Raising a lower bound a few operators at a time: two O–O σ bonds and two lone pairs of trioxidane

Trioxidane (H₂O₃, SMILES OOO, with its heavy atoms numbered from the left). Bond lengths in Å: O1–O2, O2–O3 1.39. We keep 8 electrons in 6 atom-centred combinations of RHF/cc-pVDZ orbitals, and freeze the other 18. They are 1 = sp(O2), 2 = sp(O1→O2), 3 = sp(O2→O1), 4 = sp(O2→O3), 5 = sp(O3→O2), 6 = p(O2).

Let a_p and b_p remove an up and a down electron from orbital p, and E_pq = a_p†a_q + b_p†b_q. Then H = Σ h_pq E_pq + ½ Σ (pq|rs) (E_pq E_rs − δ_qr E_ps) is defined by these rounded integrals, with h_pq = h_qp and (pq|rs) = (qp|rs) = (rs|pq). Any others are set to zero. That can drop small repulsion integrals, apart from their mean field, which we add to h. With that and the rounding, this H is only a model of the active space. Energies are in millihartree.
h11 = −5438, h22 = −3519, h33 = −5435, h44 = −5435, h55 = −3519, h66 = −5118, h12 = −210, h13 = −265, h14 = −265, h15 = −210, h23 = −417, h24 = −76, h25 = −31, h26 = −2, h34 = −98, h35 = −76, h36 = −1, h45 = −417, h46 = 1, h56 = 2
(11|11) = 906, (11|22) = 375, (11|33) = 754, (11|44) = 754, (11|55) = 375, (11|66) = 763, (22|22) = 941, (22|33) = 515, (22|44) = 405, (22|55) = 274, (22|66) = 405, (33|33) = 985, (33|44) = 820, (33|55) = 405, (33|66) = 781, (44|44) = 985, (44|55) = 515, (44|66) = 781, (55|55) = 941, (55|66) = 405, (66|66) = 815
(12|12) = 6, (13|13) = 89, (14|14) = 89, (15|15) = 6, (16|16) = 129, (23|23) = 15, (34|34) = 70, (36|36) = 62, (45|45) = 15, (46|46) = 62
(11|12) = 26, (11|13) = −31, (11|14) = −31, (11|15) = 26, (11|23) = −13, (11|24) = 10, (11|34) = −56, (11|35) = 10, (11|45) = −13, (22|12) = −39, (22|13) = 63, (22|14) = −17, (22|15) = 7, (22|23) = 16, (22|24) = −8, (22|34) = 16, (22|35) = 8, (33|12) = 10, (33|13) = 82, (33|15) = 16, (33|23) = 17, (33|24) = 6, (33|34) = 25, (33|35) = 10, (33|45) = −6, (44|12) = 16, (44|14) = 82, (44|15) = 10, (44|23) = −6, (44|24) = 10, (44|34) = 25, (44|35) = 6, (44|45) = 17, (55|12) = 7, (55|13) = −17, (55|14) = 63, (55|15) = −39, (55|24) = 8, (55|34) = 16, (55|35) = −8, (55|45) = 16, (66|12) = 14, (66|13) = 27, (66|14) = 27, (66|15) = 14, (66|24) = 7, (66|35) = 7
(12|13) = −11, (13|14) = −42, (13|23) = 14, (13|34) = 14, (13|45) = −6, (14|15) = −11, (14|23) = −6, (14|34) = 14, (14|45) = 14, (16|36) = 41, (16|46) = 41, (23|34) = 6, (34|45) = 6, (36|46) = 18

E₀ is the lowest energy of this finite-basis H for 8 electrons with total spin 0. ⟨H⟩ is linear in the moments γ_pq = ⟨E_pq⟩ and Γ(pq|rs) = ⟨E_pq E_rs⟩ − δ_qr γ_ps, the spin-free one- and two-electron reduced density matrices (RDMs). As H is real, we can take the state to be real, with γ_pq = γ_qp and Γ(pq|rs) = Γ(rs|pq) = Γ(qp|sr). Minimizing ⟨H⟩ over all values of the moments that meet a chosen set of necessary conditions is a semidefinite program, and gives a lower bound (the variational 2-RDM method, or bootstrap).

Our operators are the excitations E_pq, the triplet excitations M_pq = √6 b_p†a_q, the singlet pairs S_pq = b_q a_p + b_p a_q, the triplet pairs T_pq = √6 a_q a_p, the hole pairs S† and T†, and c_p = √2 a_p and c†. The square roots only clear fractions. Averaging a state over all directions of its spin leaves γ and Γ unchanged, so we always do so, for trial states too. Then γ and Γ determine the averages of our operators' products. Normal ordering gives
⟨E_pq†E_rs⟩ = δ_pr γ_qs + Γ(qp|rs)
⟨M_pq†M_rs⟩ = 3δ_pr γ_qs − Γ(qp|rs) − 2Γ(qs|rp)
⟨S_pq†S_rs⟩ = Γ(pr|qs) + Γ(ps|qr)
⟨T_pq†T_rs⟩ = Γ(pr|qs) − Γ(ps|qr)
For holes, add 2δ_pq w_rs + 2δ_rs w_pq − δ_ps w_rq − δ_rq w_ps to each Γ(pq|rs), where w = δ − γ.

The N-representability conditions that we impose are:
- Sum rules, two for the number of electrons and one for the total spin: Σ γ_pp = 8, Σ_r Γ(pq|rr) = 7γ_pq and Σ_r Γ(pr|rq) = −2γ_pq.
- Box bounds: 0 ≤ γ_pp ≤ 2, 0 ≤ Γ(pp|qq) ≤ 4, and any other γ is within ±1 and Γ within ±2.
- ⟨A†A⟩ ≥ 0 for each single operator A above.
- The square O†O has ⟨O†O⟩ ≥ 0 for every real combination O of the operators in a chosen basis, so that their moment matrix ⟨A†B⟩ is positive semidefinite. It has a block for each type of operator, and the constant 1 counts as type E. Complete blocks give the P (S, T), Q (S†, T†) and G (E, M) conditions.

This H is small enough to diagonalize, so we do that first. To make a trial state, we take the main kets of the exact lowest state, and optimize and round their amplitudes. This trial state, which we don't normalize, gives an upper bound. In its kets, pq creates the singlet pair a_p†b_q† + a_q†b_p†, and pp creates a_p†b_p†.
ψ = 100|11 23 45 66⟩ + 76|11 23 44 66⟩ + 76|11 33 45 66⟩ + 74|11 22 45 66⟩ + 74|11 23 55 66⟩ + 64|11 22 44 66⟩ + 64|11 33 55 66⟩ + 52|11 33 44 66⟩ + 49|11 22 55 66⟩ − 8|11 25 33 66⟩ − 8|11 25 44 66⟩ + 6|11 22 35 66⟩ − 6|11 24 33 66⟩ + 6|11 24 55 66⟩ − 6|11 35 44 66⟩ − 5|12 33 45 66⟩ − 5|15 23 44 66⟩ − 5|22 33 45 66⟩ − 5|23 44 55 66⟩ + 4|11 22 34 66⟩ + 4|11 34 55 66⟩ − 4|12 33 44 66⟩ − 4|15 33 44 66⟩ − 4|22 33 44 66⟩ − 4|33 44 55 66⟩ + 3|11 25 34 66⟩ − 3|12 33 55 66⟩ − 3|15 22 44 66⟩ − 3|22 33 55 66⟩ − 3|22 44 55 66⟩ − 2|11 22 33 45⟩ − 2|11 23 44 55⟩ − 2|13 22 45 66⟩ − 2|13 22 55 66⟩ − 2|14 22 55 66⟩ − 2|14 23 55 66⟩ + 2|25 33 44 66⟩
Its energy is U ≈ −23946.829, and its correlation energy, counted from the determinant of its most occupied natural orbitals, is 72. The orbitals hold 1.99, 0.99, 1.01, 1.01, 0.99 and 2.00 electrons, each rounded separately. By the gap we mean U minus the lower bound, and by a gain or loss a rise or fall of the lower bound. We also solve with complete blocks beforehand, and use that bound and E₀ to judge our progress and decide when to stop.

We start with the operators that come nearest to annihilating ψ, those whose ⟨A†A⟩ in ψ is under 0.1 times its average over all states with this number and spin:
Block E: E12, E13, E14, E15, E16, E61, E62, E63, E64, E65
Block M: M11, M12, M13, M14, M15, M16, M61, M62, M63, M64, M65, M66
Block S†: S11†, S12†, S13†, S14†, S15†, S16†, S26†, S36†, S46†, S56†, S66†
Block T: T23, T45
Block T†: all but T24†, T25†, T34† and T35†
Block c†: c1†, c6†
The bound is then −29391.

At each step we look for single operators or small groups that would rule out the current minimizer, and shortlist them, mainly by cheap estimates that use ψ. We try each candidate by solving again, and keep the one that raises the bound most per operator. Those that we show or work through are picked afterwards: the winner, and a sample that favours large gains and violations. Choices are made before rounding, and ties or very near ties are broken arbitrarily. Gains, losses and computed bounds follow from the rounded gaps, so a very small gain or loss shows as zero. Moments, matrix entries, weights and other diagnostics are each rounded from unrounded values, so they can disagree in the last digits, or show as zero when small. Numbers are computed in floating point unless they are called proved. Proved bounds are rounded outwards, and the windows between them come from the printed numbers, as do percentages. By the minimizer we mean the optimal moments, taken near their analytic centre if they aren't unique.

In tables, O combines the new operators, and perhaps some already in the basis, so that its square has a negative average at the minimizer.

Steps 1 to 10, showing only what we keep:
step | gap | add | O | ⟨O†O⟩ | in ψ | gain
1 | 5444 | S33†, S44† | S13† + S33† + 0.9 S44† | −26 | 1.4 | 1644
2 | 3800 | E11 | E11 − E12 − E13 − E14 | −8.0 | 3.9 | 397
3 | 3403 | E22 | E22 − 0.8 E12 + 0.8 E13 | −5.0 | 1.4 | 454
4 | 2949 | E55 | E55 − 0.8 E15 − 0.7 E13 | −4.5 | 1.3 | 425
5 | 2524 | S34† | S34† + S66† | −7.9 | 0.46 | 370
6 | 2154 | E34 | E34 + 0.8 E14 − 0.6 E11 | −3.0 | 1.7 | 172
7 | 1982 | E33, E45, E54 | E45 + E54 − 0.9 E33 + 0.9 E34 | −17 | 2.0 | 535
8 | 1447 | E32 | E14 − E32 | −3.6 | 1.6 | 278
9 | 1169 | E23 | E14 − E23 − 0.8 E34 | −5.0 | 2.0 | 273
10 | 896 | E44 | E22 − 0.9 E44 − 0.8 E12 | −2.3 | 0.58 | 289

The dual solution is a certificate: it writes ⟨H⟩ as the bound plus nonnegative terms, such as weighted squares. A term's slack is its value in ψ, so the slacks add up to the gap and show where the bound, or ψ, falls short. In a tight certificate, an operator's square can therefore have a large weight only if the operator nearly annihilates ψ. A certificate's split into squares isn't unique, so squares that we quote in different places can come from different splits.

Step 11. The gap is 607. We try 30 candidates, and show 11.
Slack in each block or other part of the certificate, leaving out any that rounds to zero: box bounds 421, single operators 13, E 127, S† 40, T† 6.
(a) The minimizer has Γ(12|12) = −2 (−0.02 in ψ; coefficient 6 in ⟨H⟩, counting every term with this moment), γ11 = 1.97, γ22 = 1.01, Γ(11|22) = 1.98 and Γ(12|21) = −0.98. For O = M12 − 0.8 M21,
⟨O†O⟩ = [3γ22 − 2Γ(11|22) − Γ(12|21)] + 0.64[3γ11 − 2Γ(11|22) − Γ(12|21)] + 4.8Γ(12|12) = 0.05 + 1.88 − 9.60 = −7.67, against 1.8 in ψ.
Adding M21 would constrain Γ(12|13) and Γ(12|12), whose box-bound terms have slack 43 + 12 = 55. It gains 53.
(b) The minimizer has Γ(22|24) = 2 (0.00 in ψ; coefficient −16 in ⟨H⟩), γ24 = 1 (0.00 in ψ; coefficient −152 in ⟨H⟩), γ44 = 1.04, Γ(22|22) = 0.32 and Γ(24|42) = −1.01. For O = E24 − 0.8 E22,
⟨O†O⟩ = [γ44 + Γ(24|42)] + 0.64[γ22 + Γ(22|22)] − 1.6[γ24 + Γ(22|24)] = 0.03 + 0.85 − 4.80 = −3.92, against 1.4 in ψ.
Adding E24 would constrain Γ(22|24), γ24, Γ(24|33) and Γ(24|44), whose box-bound terms have slack 64 + 48 + 8 + 8 = 128. It gains 108.
(c) The minimizer has Γ(35|55) = 2 (0.00 in ψ; coefficient −16 in ⟨H⟩), γ35 = 1 (0.00 in ψ; coefficient −152 in ⟨H⟩), γ33 = 1.00, γ55 = 0.98, Γ(35|53) = −0.98 and Γ(55|55) = 0.26. For O = E53 − 0.8 E55,
⟨O†O⟩ = [γ33 + Γ(35|53)] + 0.64[γ55 + Γ(55|55)] − 1.6[γ35 + Γ(35|55)] = 0.02 + 0.79 − 4.80 = −3.99, against 1.4 in ψ.
Adding E53 would constrain Γ(35|55), γ35, Γ(35|44) and Γ(33|35), whose box-bound terms have slack 64 + 36 + 8 + 8 = 116. It gains 103.
Gains from other candidates: E31 → 47; E41 → 46; E43 → 89; M41 → 42; M51 → 53; S35 and S55 → 66; S23† → 42; S45† → 47.
We keep E24, which moves an electron from sp(O2→O3) to sp(O1→O2). The new certificate has E24 in the square of E24 − 0.34 E22 − 0.21 E11 + 0.11 E44 + …, with weight 40, and its cross terms with E24 supply 8.7 of the coefficient 20 of Γ(24|44) in ⟨H⟩.

Step 12. The gap is 499. We try 30 candidates, and show 11.
(a) The minimizer has Γ(14|15) = 2 (0.03 in ψ; coefficient −22 in ⟨H⟩), γ11 = 1.98, γ55 = 0.96, Γ(11|44) = 2.08, Γ(11|55) = 1.89, Γ(14|41) = −1.04 and Γ(15|51) = −0.94. For O = M15 + 0.8 M41,
⟨O†O⟩ = [3γ55 − 2Γ(11|55) − Γ(15|51)] + 0.64[3γ11 − 2Γ(11|44) − Γ(14|41)] − 4.8Γ(14|15) = 0.04 + 1.80 − 9.60 = −7.76, against 1.8 in ψ.
Adding M41 would constrain Γ(14|15), whose box-bound term has slack 43. It gains 42.
(b) The minimizer has Γ(35|55) = 2 (0.00 in ψ; coefficient −16 in ⟨H⟩), Γ(33|35) = −2 (0.01 in ψ; coefficient 20 in ⟨H⟩), γ35 = 1 (0.00 in ψ; coefficient −152 in ⟨H⟩), γ33 = 0.98, Γ(33|33) = 0.36, Γ(33|55) = 0.95, Γ(35|53) = −0.61 and Γ(55|55) = 0.24. For O = E53 − 0.8 E55 + 0.6 E33,
⟨O†O⟩ = [γ33 + Γ(35|53)] + 0.64[γ55 + Γ(55|55)] + 0.36[γ33 + Γ(33|33)] − 1.6[γ35 + Γ(35|55)] + 1.2Γ(33|35) − 0.96Γ(33|55) = 0.37 + 0.77 + 0.48 − 4.80 − 2.40 − 0.91 = −6.49, against 0.91 in ψ.
Adding E53 would constrain Γ(35|55), γ35, Γ(35|44) and Γ(33|35), whose box-bound terms have slack 64 + 36 + 8 + 8 = 116. It gains 114.
Gains from other candidates: E31 → 45; E35 → 104; E41 → 44; E51 → 56; M21 → 53; M31 → 42; M51 → 53; S35 and S55 → 60; S23† → 44.
We keep E53, which moves an electron from sp(O2→O1) to sp(O3→O2). The new certificate has E53 in the square of E53 − 0.76 E55 + 0.74 E54 + 0.29 E33 + …, with weight 17, and its cross terms with E53 supply 10 of the coefficient 20 of Γ(33|35) in ⟨H⟩.

Step 13. The gap is 385. We try 30 candidates.
Slack by part: box bounds 177, E 158, S† 45, T† 5.
Terms with most slack, taking at most one from each block: the square of E34 + 0.85 E22 − 0.69 E33 − 0.68 E11 + … with weight 58 has 72; 43(1 − γ25) has 46; 22(2 − Γ(12|13)) has 43.
The off-diagonal moments that lower the minimizer's energy most, relative to ψ, are Γ(11|34) = 1.30 (0.16 in ψ; coefficient −112 in ⟨H⟩), γ34 = 0.65 (0.08 in ψ; coefficient −196 in ⟨H⟩), γ24 = 0.45 (0.00 in ψ; coefficient −152 in ⟨H⟩) and γ25 = 1 (−0.07 in ψ; coefficient −62 in ⟨H⟩).
As a check, we then solve for each operator not yet in block E, with these gains: the constant → 0; E21 → 57; E25 → 80; E26 → 0; E31 → 47; E35 → 53; E36 → 0; E41 → 46; E42 → 56; E43 → 36; E46 → 0; E51 → 58; E52 → 69; E56 → 0; E66 → 0.
And for each not yet in block M: M21 → 53; M22 → 0; M23 → 0; M24 → 0; M25 → 0; M26 → 0; M31 → 42; M32 → 0; M33 → 0; M34 → 0; M35 → 0; M36 → 0; M41 → 42; M42 → 0; M43 → 0; M44 → 0; M45 → 0; M46 → 0; M51 → 53; M52 → 0; M53 → 0; M54 → 1; M55 → 0; M56 → 0.
The best of these is also the best of our candidates. We keep E25, which moves an electron from sp(O3→O2) to sp(O1→O2).

Step 14. The gap is 305. We try 31 candidates, and show 11.
(a) The minimizer has Γ(15|15) = −2 (−0.02 in ψ; coefficient 6 in ⟨H⟩), γ11 = 1.97, γ55 = 1.00, Γ(11|55) = 1.96 and Γ(15|51) = −0.97. For O = M15 − 0.8 M51,
⟨O†O⟩ = [3γ55 − 2Γ(11|55) − Γ(15|51)] + 0.64[3γ11 − 2Γ(11|55) − Γ(15|51)] + 4.8Γ(15|15) = 0.05 + 1.89 − 9.60 = −7.66, against 1.8 in ψ.
Adding M51 gains 53.
(b) The minimizer has Γ(25|53) = −1.33 (−0.47 in ψ; coefficient 0 in ⟨H⟩), Γ(25|52) = −0.31 and Γ(35|53) = −0.73. For O = E35 + 0.9 E25,
⟨O†O⟩ = [γ55 + Γ(35|53)] + 0.81[γ55 + Γ(25|52)] + 1.8Γ(25|53) = 0.27 + 0.56 − 2.39 = −1.56, against 0.05 in ψ.
Adding E35 gains 67.
(c) The minimizer has Γ(14|15) = 2 (0.03 in ψ; coefficient −22 in ⟨H⟩), γ44 = 1.02, Γ(11|11) = 1.96, Γ(44|55) = 0.79 and Γ(45|54) = 0.73. For O = S11† − 0.8 S45†,
⟨O†O⟩ = [4 − 4γ11 + 2Γ(11|11)] + 0.64[2 − γ44 − γ55 + Γ(44|55) + Γ(45|54)] − 3.2Γ(14|15) = 0.04 + 0.96 − 6.40 = −5.40, against 0.71 in ψ.
Adding S45† gains 44.
Gains from other candidates: E21 → 57; E31 → 46; M21 → 53; M31 → 42; S11 and S23 → 18; S23† → 43; S24† → 10; T35 → 4.
We keep E35, which moves an electron from sp(O3→O2) to sp(O2→O1). The operator E35 + E25 puts an electron into the bonding combination of sp(O2→O1) and sp(O1→O2), φ3 + φ2 (where φ_p is orbital p), which already holds 1.96 electrons. So its square averages to only 0.050 in ψ, against 0.50 for E35 alone. The new certificate has E35 in the square of E35 + 0.9 E25 + 0.58 E15 + 0.5 E45 + …, with weight 37.

Step 15. The gap is 237.8. We try 30 candidates, and show 6.
Slack by part: box bounds 111, E 84, S† 39, T† 4.
Off the diagonal, the energy is lowered most by Γ(11|34) = 0.71 (0.16 in ψ; coefficient −112 in ⟨H⟩), γ34 = 0.35 (0.08 in ψ; coefficient −196 in ⟨H⟩) and Γ(12|13) = 2 (0.03 in ψ; coefficient −22 in ⟨H⟩).
The minimizer has Γ(12|12) = −2 (−0.02 in ψ; coefficient 6 in ⟨H⟩), γ11 = 1.98, γ22 = 1.04, Γ(11|22) = 2.04 and Γ(12|21) = −1.01. For O = M12 − 0.8 M21,
⟨O†O⟩ = [3γ22 − 2Γ(11|22) − Γ(12|21)] + 0.64[3γ11 − 2Γ(11|22) − Γ(12|21)] + 4.8Γ(12|12) = 0.05 + 1.84 − 9.60 = −7.71, against 1.8 in ψ.
Adding M21 would constrain Γ(12|13) and Γ(12|12), whose box-bound terms have slack 43 + 12 = 55. It gains 52.8.
Other candidates:
add | O | ⟨O†O⟩ | in ψ | gain
E51 | E14 − 0.8 E51 | −2.5 | 0.60 | 57.5
E21 | E13 − 0.8 E21 | −2.6 | 0.60 | 57.5
M41 | M15 + 0.8 M41 | −7.7 | 1.8 | 41.6
M51 | M15 − 0.8 M51 | −7.7 | 1.8 | 53.3
S45† | S11† − 0.8 S45† | −5.5 | 0.71 | 45.5
We keep E51, which moves an electron from sp(O2) to sp(O3→O2).

Step 16. The gap is 180.3. We try 30 candidates.
Terms with most slack: 22(2 − Γ(12|13)) has 43; the square of S34† + 0.85 S33† + 0.47 S14† + 0.45 S44† + … with weight 39 has 35; the square of E22 − 0.69 E11 + 0.69 E32 + 0.4 E34 + … with weight 159 has 26.
As a check, we then solve for each operator not yet in block E, with these gains: the constant → 1.2; E21 → 57.4; E26 → 0.0; E31 → 46.2; E36 → 0.0; E41 → 2.7; E42 → 8.8; E43 → 31.0; E46 → 0.0; E52 → 7.7; E56 → 0.0; E66 → 1.2.
And for each not yet in block M: M21 → 53.0; M22 → 0.0; M23 → 0.1; M24 → 0.5; M25 → 0.4; M26 → 0.0; M31 → 42.1; M32 → 0.0; M33 → 0.0; M34 → 0.0; M35 → 0.0; M36 → 0.0; M41 → 0.0; M42 → 0.1; M43 → 0.0; M44 → 0.1; M45 → 0.7; M46 → 0.0; M51 → 0.0; M52 → 0.0; M53 → 0.2; M54 → 0.5; M55 → 0.1; M56 → 0.0.
And for each not yet in block S†: S22† → 13.2; S23† → 42.9; S24† → 2.1; S25† → 6.8; S35† → 15.5; S45† → 2.5; S55† → 1.4.
The best of these is also the best of our candidates. We keep E21, which moves an electron from sp(O2) to sp(O1→O2). The new certificate has E21 in the square of E22 + 0.88 E13 − 0.62 E11 − 0.09 E21 + …, with weight 134, and its cross terms with E21 supply all of the coefficient −22 of Γ(12|13) in ⟨H⟩.

If a square averages to −v at the minimizer, forcing it up to zero should raise the bound by about kv²/2, where k is its stiffness. A new operator often gains more than that, since it allows other squares too. One extra solve gives the stiffness of every square: 1/k = gᵀ(∇²Φ)⁻¹g, where g is the gradient of that average with respect to the independent moments, and Φ = −μ Σ log det is the interior-point solver's barrier, summed over the blocks and scalar inequalities, at the central path's point with μ = gap/200. These estimates can be a poor guide, so we leave them out at steps where box bounds account for much of the gap.

Step 17. The gap is 122.9. We try 31 candidates, and show 9.
(a) The minimizer has Γ(34|44) = 0.35 (0.04 in ψ; coefficient 50 in ⟨H⟩), γ34 = 0.34 (0.08 in ψ; coefficient −196 in ⟨H⟩), Γ(35|44) = 0.13 (−0.04 in ψ; coefficient 12 in ⟨H⟩), γ33 = 0.98, γ44 = 1.03, Γ(34|43) = −0.58, Γ(34|53) = −0.49, Γ(35|53) = −0.45 and Γ(44|44) = 0.33. For O = E43 + 0.7 E53 − 0.5 E44,
⟨O†O⟩ = [γ33 + Γ(34|43)] + 0.49[γ33 + Γ(35|53)] + 0.25[γ44 + Γ(44|44)] + 1.4Γ(34|53) − [γ34 + Γ(34|44)] − 0.7Γ(35|44) = 0.40 + 0.26 + 0.34 − 0.69 − 0.69 − 0.09 = −0.47, against 0.33 in ψ.
Adding E43 would give the enlarged matrix the lowest eigenvalue −0.55, whose eigenvector's square has stiffness 25, which suggests a gain of 3.8. It gains 30.3.
(b) The minimizer has γ34 = 0.34 (0.08 in ψ; coefficient −196 in ⟨H⟩). For A = T45† and B = T35†,
⟨A†A⟩ = 6 − 3γ44 − 3γ55 + Γ(44|55) − Γ(45|54) = 0.00
⟨A†B⟩ = −3γ34 + Γ(34|55) − Γ(35|54) = −0.92, ⟨B†B⟩ = 6 − 3γ33 − 3γ55 + Γ(33|55) − Γ(35|53) = 1.53
So O = A + 0.5B has ⟨O†O⟩ = −0.54, against 0.27 in ψ.
Adding T35† would give eigenvalue −0.44 and stiffness 74, so we expect 7.2. It gains 16.7.
(c) The minimizer has Γ(34|54) = 0.40 (0.04 in ψ; coefficient 12 in ⟨H⟩). For A = M45, B = M34 and C = M55,
⟨A†A⟩ = 3γ55 − 2Γ(44|55) − Γ(45|54) = 0.77
⟨A†B⟩ = −3Γ(34|54) = −1.19, ⟨B†B⟩ = 3γ44 − 2Γ(33|44) − Γ(34|43) = 1.74
⟨A†C⟩ = −3Γ(45|55) = −1.39, ⟨B†C⟩ = −Γ(34|55) − 2Γ(35|54) = −0.55, ⟨C†C⟩ = 3γ55 − 3Γ(55|55) = 2.18
So O = A + 0.6B + 0.6C has ⟨O†O⟩ = −1.3, against 0.48 in ψ.
Adding M34, M45 and M55 would give eigenvalue −0.78 and stiffness 20, so we expect 6.1. They gain 19.8, and separately they gain 0.0, 0.1 and 0.0.
Gains from other candidates: E31 → 2.4; E41 → 1.7; S34 and S44 → 1.0; S35† → 14.5; T24 → 8.4; T24† → 1.6.
We keep E43, which moves an electron from sp(O2→O1) to sp(O2→O3). The operator E43 + E53 puts an electron into the bonding combination of sp(O2→O3) and sp(O3→O2), φ4 + φ5, which already holds 1.96 electrons. So its square averages to only 0.049 in ψ, against 0.50 for E43 alone. The new certificate has E43 in the square of E43 + 0.8 E53 + 0.39 E34 − 0.21 E11 + …, with weight 69, and its cross terms with E43 supply −29 of the coefficient −112 of Γ(11|34) in ⟨H⟩.

Step 18. The gap is 92.6. We try 33 candidates, and show 8.
Slack by part: E 83, M 1, S† 6, T† 3.
(a) The minimizer has Γ(15|24) = −0.083 (0.00 in ψ; coefficient 0 in ⟨H⟩), Γ(24|53) = −0.523 (−0.44 in ψ; coefficient 0 in ⟨H⟩), γ22 = 1.01, γ33 = 1.01, γ55 = 1.001, Γ(15|35) = 0.004, Γ(15|51) = −0.988, Γ(24|42) = −0.48 and Γ(35|53) = −0.46. For O = E15 + 0.8 E42 + 0.7 E53,
⟨O†O⟩ = [γ55 + Γ(15|51)] + 0.64[γ22 + Γ(24|42)] + 0.49[γ33 + Γ(35|53)] + 1.6Γ(15|24) + 1.4Γ(15|35) + 1.12Γ(24|53) = 0.013 + 0.339 + 0.270 − 0.133 + 0.006 − 0.586 = −0.091, against 0.083 in ψ.
Adding E42 would give eigenvalue −0.18 and stiffness 7.9, so we expect 0.1. It gains 6.0.
(b) The minimizer has Γ(11|66) = 3.934 (3.99 in ψ), Γ(12|62) = −0.060 (0.00 in ψ; coefficient 0 in ⟨H⟩), γ11 = 1.985, γ66 = 1.981, Γ(16|61) = −1.968 and Γ(22|22) = 0.27. For O = S16† + 0.2 S22†,
⟨O†O⟩ = [2 − γ11 − γ66 + Γ(11|66) + Γ(16|61)] + 0.04[4 − 4γ22 + 2Γ(22|22)] + 0.8Γ(12|62) = 0.000 + 0.020 − 0.048 = −0.028, against 0.030 in ψ.
Adding S22† would give eigenvalue −0.046 and stiffness 9.3, so we expect less than 0.1. It gains 0.5.
(c) The minimizer has Γ(45|45) = −0.02 (0.36 in ψ; coefficient 15 in ⟨H⟩). For A = S44†, B = S55† and C = S45†,
⟨A†A⟩ = 4 − 4γ44 + 2Γ(44|44) = 0.51
⟨A†B⟩ = 2Γ(45|45) = −0.04, ⟨B†B⟩ = 4 − 4γ55 + 2Γ(55|55) = 0.49
⟨A†C⟩ = −2γ45 + 2Γ(44|45) = −0.89, ⟨B†C⟩ = −2γ45 + 2Γ(45|55) = −0.92, ⟨C†C⟩ = 2 − γ44 − γ55 + Γ(44|55) + Γ(45|54) = 1.48
So O = A + B + 0.9C has ⟨O†O⟩ = −1.1, against 0.49 in ψ.
Adding S45† and S55† would give eigenvalue −0.56 and stiffness 11, so we expect 1.7. They gain 25.0, and separately they gain 6.6 and 0.8.
Gains from other candidates: E52 → 5.8; M44, M45 and M54 → 31.8; S44, S45 and S55 → 19.0; S55† → 0.8; T34† → 7.5.
We keep S45† and S55†. The operator S45† + S55† puts an electron into the bonding combination of sp(O2→O3) and sp(O3→O2), φ4 + φ5, which already holds 1.96 electrons. So its square averages to only 0.071 in ψ, against 1.3 for S45† alone. The new certificate has S45† in the square of S45† + 0.82 S55† + 0.63 S44† + 0.35 S14† + …, with weight 62, and its cross terms with S45† supply −358 of the coefficient −834 of γ45 in ⟨H⟩.

Step 19. The gap is 67.6. We try 30 candidates, and show 10.
Off the diagonal, the energy is lowered most by Γ(11|34) = 0.34 (0.16 in ψ; coefficient −112 in ⟨H⟩), γ34 = 0.17 (0.08 in ψ; coefficient −196 in ⟨H⟩), γ35 = 0.06 (0.00 in ψ; coefficient −152 in ⟨H⟩) and γ15 = 0.006 (−0.012 in ψ; coefficient −420 in ⟨H⟩).
add | lowest eigenvector of the enlarged matrix | eigenvalue −v | eigenvector's square in ψ | k | kv²/2 | gain
E31 | 0.6 E14 − 0.4 E31 − 0.4 E21 + 0.3 E45 + … | −0.058 | 0.023 | 26 | <0.1 | 1.4
E41 | 0.5 E12 − 0.5 E41 − 0.4 E51 + 0.3 E13 + … | −0.055 | 0.022 | 18 | <0.1 | 2.9
E42 | 0.6 E42 − 0.3 E43 + 0.3 E53 + 0.3 E35 + … | −0.21 | 0.070 | 2.4 | 0.1 | 4.8
E52 | 0.6 E52 − 0.3 E55 + 0.3 E54 − 0.3 E53 + … | −0.41 | 0.033 | 19 | 1.6 | 4.7
M45, M55 | 0.8 M45 + 0.6 M55 + 0.2 M13 + 0.1 M15 + … | −0.089 | 0.017 | 630 | 2.5 | 5.8
S24† | 0.6 S24† − 0.5 S55† + 0.5 S34† − 0.3 S11† + … | −0.26 | 0.062 | 15 | 0.5 | 4.9
T25, T35 | 0.8 T23 − 0.5 T25 + 0.4 T35 + 0.07 T45 | −0.15 | 0.031 | 170 | 1.9 | 3.1
T24†, T35† | 0.8 T45† + 0.5 T35† − 0.4 T24† − 0.1 T13† + … | −0.23 | 0.020 | 63 | 1.7 | 13.4
T34† | 0.8 T45† + 0.4 T23† − 0.2 T34† − 0.2 T14† + … | −0.10 | 0.029 | 600 | 3.0 | 7.5
T35† | 0.9 T45† − 0.3 T14† + 0.2 T35† + 0.2 T23† + … | −0.10 | 0.036 | 220 | 1.1 | 8.4
We keep T35†, which puts a triplet pair into sp(O2→O1) and sp(O3→O2). To see why T45† and T35† go together, note that T45†|11 25 33 66⟩ = T35†|11 23 45 66⟩. These kets have amplitudes −8 and 100 in ψ, so they cancel in T45† + 0.08 T35†. Its square averages to 0.00091 in ψ, against 0.010 for T45† alone. The new certificate has T35† in the square of T45† + 0.36 T15† + 0.27 T23† + 0.11 T35† + …, with weight 179, and its cross terms with T35† supply −116 of the coefficient −196 of γ34 in ⟨H⟩.

Step 20. The gap is 59.2. We try 32 candidates, and show 7.
add | eigenvector | −v | in ψ | k | kv²/2 | gain
E31 | 0.5 E14 − 0.4 E31 − 0.4 E21 + 0.2 E55 + … | −0.054 | 0.025 | 76 | 0.1 | 0.9
E42 | 0.6 E42 − 0.3 E22 + 0.3 E44 + 0.3 E53 + … | −0.22 | 0.047 | 4.6 | 0.1 | 3.2
E52 | 0.6 E52 + 0.3 E22 − 0.3 E55 − 0.3 E53 + … | −0.34 | 0.041 | 19 | 1.1 | 4.3
E66 | 0.6 E66 − 0.4 E32 − 0.4 E23 − 0.4 E22 + … | −0.029 | 0.058 | 840 | 0.4 | 1.7
M23, M32, M33 | 0.6 M32 − 0.6 M33 − 0.5 M23 − 0.2 M15 + … | −0.59 | 0.14 | 73 | 13 | 31.1
S22, S23, S33 | 0.6 S22 − 0.6 S23 + 0.5 S33 | −0.32 | 0.11 | 150 | 7.7 | 10.9
T24† | 0.7 T45† − 0.5 T24† + 0.4 T35† − 0.2 T23† + … | −0.19 | 0.027 | 110 | 2.0 | 5.0
We keep M23, M32 and M33. The operator M33 + M23 puts an electron into the bonding combination of sp(O2→O1) and sp(O1→O2), φ3 + φ2, which already holds 1.96 electrons. So its square averages to only 0.12 in ψ, against 1.9 for M33 alone. The new certificate has M33 in the square of M33 − 0.75 M32 + 0.6 M23 + 0.14 M14 + …, with weight 69, and its cross terms with M33 supply −311 of the coefficient −834 of γ23 in ⟨H⟩.

Step 21. The gap is 28.07. We try 30 candidates, and show 9.
Slack by part: E 19.9, M 1.0, S† 6.2, T† 1.0.
Terms with most slack: the square of E15 − 0.91 E55 + 0.84 E25 + 0.81 E35 + … with weight 33 has 6; the square of S11† + 0.67 S66† + 0.44 S44† + 0.4 S45† + … with weight 89 has 4.1.
Off the diagonal, the energy is lowered most by γ15 = 0.013 (−0.012 in ψ; coefficient −420 in ⟨H⟩), γ12 = 0.008 (−0.012 in ψ; coefficient −420 in ⟨H⟩), Γ(34|43) = −0.62 (−0.51 in ψ; coefficient 70 in ⟨H⟩) and γ25 = 0.04 (−0.07 in ψ; coefficient −62 in ⟨H⟩).
add | eigenvector | −v | in ψ | k | kv²/2 | gain
E31 | 0.5 E14 − 0.4 E31 − 0.4 E21 + 0.3 E45 + … | −0.046 | 0.021 | 170 | 0.18 | 1.67
E52 | 0.6 E52 + 0.4 E22 − 0.3 E53 − 0.3 E23 + … | −0.34 | 0.039 | 12 | 0.69 | 4.49
M22 | 0.6 M23 − 0.5 M22 − 0.4 M66 + 0.2 M13 + … | −0.047 | 0.013 | 400 | 0.44 | 0.90
M24, M25 | 0.6 M32 + 0.5 M25 − 0.5 M24 − 0.3 M33 + … | −0.47 | 0.057 | 13 | 1.4 | 2.02
M53 | 0.7 M23 + 0.6 M33 + 0.2 M14 + 0.2 M53 + … | −0.040 | 0.072 | 670 | 0.54 | 1.69
M54 | 0.7 M33 − 0.5 M32 + 0.4 M23 + 0.3 M54 + … | −0.075 | 0.065 | 270 | 0.76 | 2.43
S24†, S25† | 0.5 S24† + 0.5 S25† − 0.5 S55† + 0.4 S44† + … | −0.37 | 0.015 | 29 | 2.0 | 5.84
T25, T35 | 0.8 T23 + 0.5 T35 − 0.4 T25 − 0.06 T45 | −0.15 | 0.052 | 150 | 1.7 | 1.95
T24† | 0.7 T45† − 0.5 T24† + 0.4 T35† − 0.1 T23† + … | −0.21 | 0.034 | 94 | 2.1 | 5.23
We keep T24†, which puts a triplet pair into sp(O1→O2) and sp(O2→O3).

Step 22. The gap is 22.84. We try 30 candidates, and show 6.
add | eigenvector | −v | in ψ | k | kv²/2 | gain
E42 | 0.5 E42 − 0.4 E34 − 0.4 E43 + 0.4 E35 + … | −0.16 | 0.048 | 0.64 | 0.01 | 1.48
E66 | 0.5 E66 − 0.5 E22 − 0.4 E33 + 0.3 E55 + … | −0.017 | 0.018 | 2100 | 0.30 | 0.93
M22 | 0.6 M23 − 0.6 M22 − 0.4 M66 + 0.3 M13 + … | −0.032 | 0.012 | 300 | 0.15 | 0.44
M44 | 0.7 M33 − 0.6 M32 + 0.3 M23 − 0.1 M44 + … | −0.026 | 0.022 | 2200 | 0.74 | 1.76
M45 | 0.7 M33 − 0.5 M32 + 0.4 M23 − 0.3 M45 + … | −0.077 | 0.065 | 270 | 0.80 | 2.75
S35† | 0.7 S34† + 0.5 S35† − 0.4 S11† + 0.2 S66† + … | −0.073 | 0.021 | 0.38 | <0.01 | 2.24
We keep M45, which moves an electron from sp(O3→O2) to sp(O2→O3) and flips its spin.

Step 23. The gap is 20.09. We try 30 candidates, and show 11.
(a) The minimizer has Γ(34|43) = −0.56 (−0.51 in ψ; coefficient 70 in ⟨H⟩) and Γ(33|45) = 0.939 (0.967 in ψ; coefficient −12 in ⟨H⟩). For A = S34† and B = S35†,
⟨A†A⟩ = 2 − γ33 − γ44 + Γ(33|44) + Γ(34|43) = 0.403
⟨A†B⟩ = −γ45 + Γ(33|45) + Γ(34|53) = −0.496, ⟨B†B⟩ = 2 − γ33 − γ55 + Γ(33|55) + Γ(35|53) = 0.582
So O = A + 0.8B has ⟨O†O⟩ = −0.018, against 0.041 in ψ.
Adding S35† would give eigenvalue −0.072 and stiffness 0.24, so we expect less than 0.01. It gains 1.18.
(b) The minimizer has Γ(44|55) = 0.679 (0.64 in ψ), Γ(45|55) = 0.484 (0.471 in ψ; coefficient 32 in ⟨H⟩), γ55 = 0.995, Γ(45|54) = 0.616 and Γ(55|55) = 0.350. For O = M45 + 0.7 M55,
⟨O†O⟩ = [3γ55 − 2Γ(44|55) − Γ(45|54)] + 0.49[3γ55 − 3Γ(55|55)] − 4.2Γ(45|55) = 1.011 + 0.948 − 2.033 = −0.074, against 0.026 in ψ.
Adding M55 would give eigenvalue −0.061 and stiffness 290, so we expect 0.54. It gains 1.80.
(c) The minimizer has Γ(34|34) = −0.06 (0.00 in ψ; coefficient 70 in ⟨H⟩) and Γ(34|35) = 0.07 (0.00 in ψ; coefficient 0 in ⟨H⟩). For A = E43, B = E42, C = E34 and D = E35,
⟨A†A⟩ = γ33 + Γ(34|43) = 0.45
⟨A†B⟩ = γ23 + Γ(24|43) = 0.50, ⟨B†B⟩ = γ22 + Γ(24|42) = 0.53
⟨A†C⟩ = Γ(34|34) = −0.06, ⟨B†C⟩ = Γ(24|34) = 0.06, ⟨C†C⟩ = γ44 + Γ(34|43) = 0.46
⟨A†D⟩ = Γ(34|35) = 0.07, ⟨B†D⟩ = Γ(24|35) = −0.03, ⟨C†D⟩ = γ45 + Γ(34|53) = 0.47, ⟨D†D⟩ = γ55 + Γ(35|53) = 0.54
So O = A − 0.9B + 0.8C − 0.7D has ⟨O†O⟩ = −0.31, against 0.10 in ψ.
Adding E42 would give eigenvalue −0.13 and stiffness 1.4, so we expect 0.01. It gains 2.19.
Gains from other candidates: E31 → 1.10; E52 → 1.10; M21 → 0.36; M22 → 0.44; M35 → 0.32; S44, S45 and S55 → 3.64; S25† → 0.81; T25† → 0.08.
We keep E42, which moves an electron from sp(O1→O2) to sp(O2→O3). The operator E42 − E43 takes an electron from the antibonding combination of sp(O1→O2) and sp(O2→O1), φ2 − φ3, which holds only 0.05 electrons. So its square averages to only 0.051 in ψ, against 0.50 for E42 alone. The new certificate has E42 in the square of E43 − 0.69 E42 − 0.56 E12 − 0.17 E33 + …, with weight 26, and its cross terms with E42 supply 6.2 of the coefficient 12 of Γ(24|33) in ⟨H⟩.

Step 24. The gap is 17.90. We try 30 candidates, and show 10.
Terms with most slack: the square of E55 − 0.79 E22 − 0.55 E54 − 0.53 E33 + … with weight 97 has 4.2; the square of S11† + 0.66 S66† + 0.38 S44† + 0.33 S45† + … with weight 113 has 3.0.
(a) The minimizer has Γ(44|45) = 0.502 (0.484 in ψ; coefficient 34 in ⟨H⟩), Γ(44|55) = 0.671 (0.639 in ψ), γ44 = 1.018, Γ(44|44) = 0.384 and Γ(45|54) = 0.62. For O = M54 + 0.8 M44,
⟨O†O⟩ = [3γ44 − 2Γ(44|55) − Γ(45|54)] + 0.64[3γ44 − 3Γ(44|44)] − 4.8Γ(44|45) = 1.092 + 1.217 − 2.410 = −0.101, against 0.023 in ψ.
Adding M44 and M54 would give eigenvalue −0.11 and stiffness 400, so we expect 2.4. They gain 4.19, and separately they gain 0.38 and 0.04.
(b) The minimizer has Γ(45|55) = 0.483 (0.471 in ψ; coefficient 32 in ⟨H⟩), γ55 = 0.995, Γ(45|54) = 0.620 and Γ(55|55) = 0.351. For O = M45 + 0.7 M55,
⟨O†O⟩ = [3γ55 − 2Γ(44|55) − Γ(45|54)] + 0.49[3γ55 − 3Γ(55|55)] − 4.2Γ(45|55) = 1.023 + 0.947 − 2.029 = −0.059, against 0.026 in ψ.
Adding M55 would give eigenvalue −0.072 and stiffness 180, so we expect 0.47. It gains 1.77.
(c) The minimizer has Γ(36|36) = −0.027 (−0.006 in ψ; coefficient 62 in ⟨H⟩) and Γ(25|35) = −0.08 (0.00 in ψ; coefficient 0 in ⟨H⟩). For A = S33†, B = S66†, C = S23† and D = S55†,
⟨A†A⟩ = 4 − 4γ33 + 2Γ(33|33) = 0.71
⟨A†B⟩ = 2Γ(36|36) = −0.055, ⟨B†B⟩ = 4 − 4γ66 + 2Γ(66|66) = 0.01
⟨A†C⟩ = −2γ23 + 2Γ(23|33) = −0.938, ⟨B†C⟩ = 2Γ(26|36) = 0, ⟨C†C⟩ = 2 − γ22 − γ33 + Γ(22|33) + Γ(23|32) = 1.26
⟨A†D⟩ = 2Γ(35|35) = −0.10, ⟨B†D⟩ = 2Γ(56|56) = −0.06, ⟨C†D⟩ = 2Γ(25|35) = −0.16, ⟨D†D⟩ = 4 − 4γ55 + 2Γ(55|55) = 0.72
So O = A + 0.9B + 0.7C + 0.3D has ⟨O†O⟩ = −0.17, against 0.071 in ψ.
Adding S23† would give eigenvalue −0.085 and stiffness 0.055, so we expect less than 0.01. It gains 1.26.
Gains from other candidates: E66 → 0.67; M21 → 0.46; M22, M44 and M54 → 4.61; M43 → 0.12; M53 → 0.02; S44, S45 and S55 → 3.26; T25† → 0.67.
We keep M44 and M54. Note that M54|11 23 44 66⟩ = −M44|11 23 45 66⟩. These kets have amplitudes 76 and 100 in ψ, so they cancel in M54 + 0.76 M44. Its square averages to 0.021 in ψ, against 1.1 for M54 alone. The new certificate has M44 in the square of M44 + 0.84 M54 − 0.46 M45 − 0.43 M66 + …, with weight 49, and its cross terms with M44 supply −138 of the coefficient −834 of γ45 in ⟨H⟩.

With 31 operators added, the bound is −23960.54 and the gap is 13.71. We stop here to keep the program small.

To judge what completing one block would gain, we can add up kv²/2 over the negative eigenvectors that it would have at the last minimizer:
block | lowest eigenvalue | Σ kv²/2 | gain
E | −0.065 | 0.01 | 3.36
M | −0.16 | 0.20 | 5.92
S | −0.10 | <0.01 | 2.77
S† | −0.10 | <0.01 | 4.47
T | 0.012 | 0 | 0.00
T† | −0.013 | <0.01 | 0.69
Completing every block, which gives all of P, Q and G, would leave a gap of 4.19. Adding the T1 and T2 conditions as well, ⟨O†O + OO†⟩ ≥ 0 for every cubic O, would leave 1.595.

To see which of the first 18 choices still matter, we take each out of the final basis in turn:
operators | gain when added | loss if removed now
S33†, S44† | 1644 | 601
E11 | 397 | 1.60
E22 | 454 | 155.3
E55 | 425 | 90.9
S34† | 370 | 238.5
E34 | 172 | 13.75
E33, E45, E54 | 535 | 231.5
E32 | 278 | 43.3
E23 | 273 | 26.4
E44 | 289 | 35.9
E24 | 108 | 12.64
E53 | 114 | 6.54
E25 | 80 | 0.65
E35 | 67 | 5.81
E51 | 57.5 | 2.65
E21 | 57.4 | 57.3
E43 | 30.3 | 18.2
S45†, S55† | 25.0 | 2.87

Call an orbital full if it holds over 1.5 electrons in ψ, empty if under 0.5, and otherwise half-full. This is what the bound loses when a whole class of operators is taken out of the basis, leaving aside the constant and any linear operators:
block | takes electrons from | puts them into | operators | loss
E | full | full | 3 | 1.62
E | half-full | full | 8 | 150.7
E | full | half-full | 2 | 60.4
E | half-full | half-full | 15 | 1426
M | full | full | 4 | 0.13
M | half-full | full | 8 | 0.78
M | half-full | half-full | 6 | 38.9
S† | – | full, full | 3 | 838
S† | – | full, half-full | 8 | 4.03
S† | – | half-full, half-full | 5 | 840
T | half-full, half-full | – | 2 | 0.00
T† | – | full, half-full | 8 | 4.81
T† | – | full, full | 1 | 0.78
T† | – | half-full, half-full | 4 | 5.25

A cheaper search takes the candidate with the highest score per operator at each step, without trying the others. Let −v be the lowest eigenvalue that the candidate's block would have at the minimizer, and s the average in ψ of that eigenvector's square. To offset the factors √6, we divide the violations in blocks M, T and T† by 3 before comparing them. From the same start, each score picks up to 13 operators, and stops sooner if it finds no candidate that fits. These are its picks, and the gap after each:
By the violation v: S33† → 4692; S44† → 3800; S34† → 3403; S45† → 3146; S35† → 3038; S24† → 2901; S23† → 2401; S25† → 1795; S22† → 1385; S55† → 827; T34† → 697; T25† → 588; T24† → 543.
By the relative violation v/(v + s): S34† → 5204; S33† → 4381; S23† → 4140; S22† → 3896; S44† → 2903; S45† → 2669; S55† → 2425; S24† → 2238; S25† → 1903; S35† → 827; T34† → 697; T25† → 588; T24† → 543.
By their product v²/(v + s): S33† → 4692; S44† → 3800; S34† → 3403; S45† → 3146; S35† → 3038; S55† → 2799; S24† → 2662; S23† → 2162; S25† → 1385; S22† → 827; T34† → 697; T25† → 588; T24† → 543.
The search above left 607 after 13 operators.

The sum-of-squares certificate for the conditions that we chose, rounded to rational numbers and verified in exact arithmetic, proves E₀ ≥ −23960.54. These are some of its main squares:
weight | operator | slack
299 | E55 − 0.47 E54 − 0.45 E33 + 0.45 E45 + … | 1.1
254 | E22 + 0.55 E32 − 0.49 E23 − 0.43 E44 + … | 0.9
156 | S14† − 0.33 S13† + 0.29 S45† + 0.28 S44† + … | 0.5
77 | E33 − 0.97 E44 + 0.42 E45 − 0.42 E32 + … | 0.5
69 | M33 − 0.68 M32 + 0.64 M23 − 0.32 M66 + … | 0.6
49 | M44 + 0.84 M54 − 0.46 M45 − 0.4 M66 + … | 0.6

With the trial state, we have proved −23960.54 ≤ E₀ ≤ −23946.82, a window of 13.72, or 19% of ψ's correlation energy. Our earlier diagonalization gave E₀ ≈ −23948.38, so the lower bound is off by 12.16 and the upper by 1.56.